A three-state model of the Ga–Ga spin correlation in Ga₂, bounded by hand

Ga₂ has a bond of 3.05 Å along z. Take the Coulomb Hamiltonian Ĥ of 6 electrons (56 more are frozen) in 8 orbitals: 7σg² 7σu² 8σg² of Hartree–Fock (RHF) in cc-pVTZ, and the 5 virtual combinations closest to the STO-3G space. A is the Ga–Ga spin correlation, the scalar product of the valence spins on the two atoms. Atomic orbitals are the valence STO-3G functions, projected on the active orbitals and Löwdin-orthogonalized.

Keep only the RHF determinant Φ and the normalized parts 7σg 7σu → 4πu 4πg of ĤΦ and 8σg² → 8σu² of AΦ. In that order, rounding defines a finite model. With rows separated by semicolons, the energy above Φ's, in 0.01 Eh, is
H = [0, 11, 6; 11, 89, 0; 6, 0, 49],
and A = −0.375 + 0.01B, with
B = [0, 0, 30; 0, −2, 0; 30, 0, 0].
Enclose ⟨B⟩ in the lowest eigenvector ψ of H, whose eigenvalue is E₀. Bounds are rounded outwards.

The bounds on s² and 2sΔ, and the second proof's energy U, are rounded up before they are used. Widths and the percentage come from the printed numbers.

Without its first row and column, H has Gershgorin discs that start at 89 and 49. By interlacing, its second eigenvalue is at least β = 49. The discs of B give −30 ≤ B ≤ 30. A trial vector with mean energy U and variance σ² is within an angle of ψ whose sine s obeys s² ≤ σ²/(σ² + (β − U)²). If B has mean b and variance Δ² in it, splitting ψ along and across it gives b − 2sΔ − s²(b + 30) ≤ ⟨B⟩ ≤ b + 2sΔ + s²(30 − b).

Φ itself has U = b = 0, σ² = 11² + 6² = 157 and Δ² = 30² = 900. So s² ≤ 157/(157 + 49²) ≈ 0.0614, 2sΔ ≤ 14.9, and ⟨B⟩ lies in [−17, 17].

First-order perturbation theory gives (1, −11/89, −6/49), and 20 times that rounds to v = (20, −2, −2). Then v·v = 408, Hv = (−34, 42, 22) and Bv = (−60, 4, 600), so U = −808/408 ≈ −1.98039, σ² = 3404/408 − U² ≈ 4.4212, b = −2408/408 ≈ −5.902 and Δ² = 363616/408 − b² ≈ 856.4. So s² ≤ 4.4212/(4.4212 + 50.98²) ≈ 0.00170, 2sΔ ≤ 2.42, and ⟨B⟩ lies in [−8.4, −3.4].

Correcting each entry but the first by its residual over H_ii − U gives (20, −2 − 38/91, −2 − 18/51), and 5 times that rounds to v = (100, −12, −12). Then v·v = 10288, Hv = (−204, 32, 12) and Bv = (−360, 24, 3000), so U = −20928/10288 ≈ −2.0342146, σ² = 42784/10288 − U² ≈ 0.020602, b = −72288/10288 ≈ −7.026 and Δ² = 9130176/10288 − b² ≈ 838.1. So s² ≤ 0.020602/(0.020602 + 51.034²) ≈ 7.92×10⁻⁶, 2sΔ ≤ 0.163, and ⟨B⟩ lies in [−7.19, −6.86].

Correcting each entry but the first by its residual over H_ii − U gives (100, −12 − 7.6/91, −12 + 12.4/51), and 5 times that rounds to v = (500, −60, −59). Then v·v = 257081, Hv = (−1014, 160, 109) and Bv = (−1770, 120, 15000), so U = −523031/257081 ≈ −2.03449885, σ² = 1065677/257081 − U² ≈ 0.0061110, b = −1777200/257081 ≈ −6.913 and Δ² = 228147300/257081 − b² ≈ 839.7. So s² ≤ 0.0061110/(0.0061110 + 51.034²) ≈ 2.35×10⁻⁶, 2sΔ ≤ 0.0889, and ⟨B⟩ lies in [−7.01, −6.82].

A second proof needs no gap. If H + λB − L is positive, its mean in ψ gives λ⟨B⟩ ≥ L − E₀ ≥ L − U, with U = −2.03449 from the last v. Each L is just under the lowest eigenvalue of H + λB, found numerically, at the best of 12 round λ of each sign. For λ = 0.002 and L = −2.04842 that matrix is [2.04842, 11, 6.06; 11, 91.04442, 0; 6.06, 0, 51.04842]. Eliminating from the last row up, exactly but shown rounded, leaves [1.329032, 11; 11, 91.04442], and finally 1.329032 − 11²/91.04442 ≈ 1×10⁻⁵. All pivots are positive, so ⟨B⟩ ≥ (−2.04842 + 2.03449)/0.002 = −6.965.

For λ = −0.002 and L = −2.02087 that matrix is [2.02087, 11, 5.94; 11, 91.02487, 0; 5.94, 0, 51.02087]. Eliminating from the last row up, exactly but shown rounded, leaves [1.329318, 11; 11, 91.02487], and finally 1.329318 − 11²/91.02487 ≈ 1×10⁻⁵. All pivots are positive, so ⟨B⟩ ≤ (−2.02087 + 2.03449)/(−0.002) = −6.81.

The second proof's interval is about as wide as the overlap of the first's intervals. Together they put ⟨B⟩ in [−6.965, −6.86], and this model's ⟨A⟩ in [−0.44465, −0.4436]. Diagonalization (uncertified) gives E₀ = −2.03457, a second eigenvalue of 49.7 against β = 49, and ⟨B⟩ = −6.887, of whose size the width is 1.5%. With all ¹Ag states of these orbitals, ⟨A⟩ would be −0.469; the bounds cover neither the truncation nor the rounding.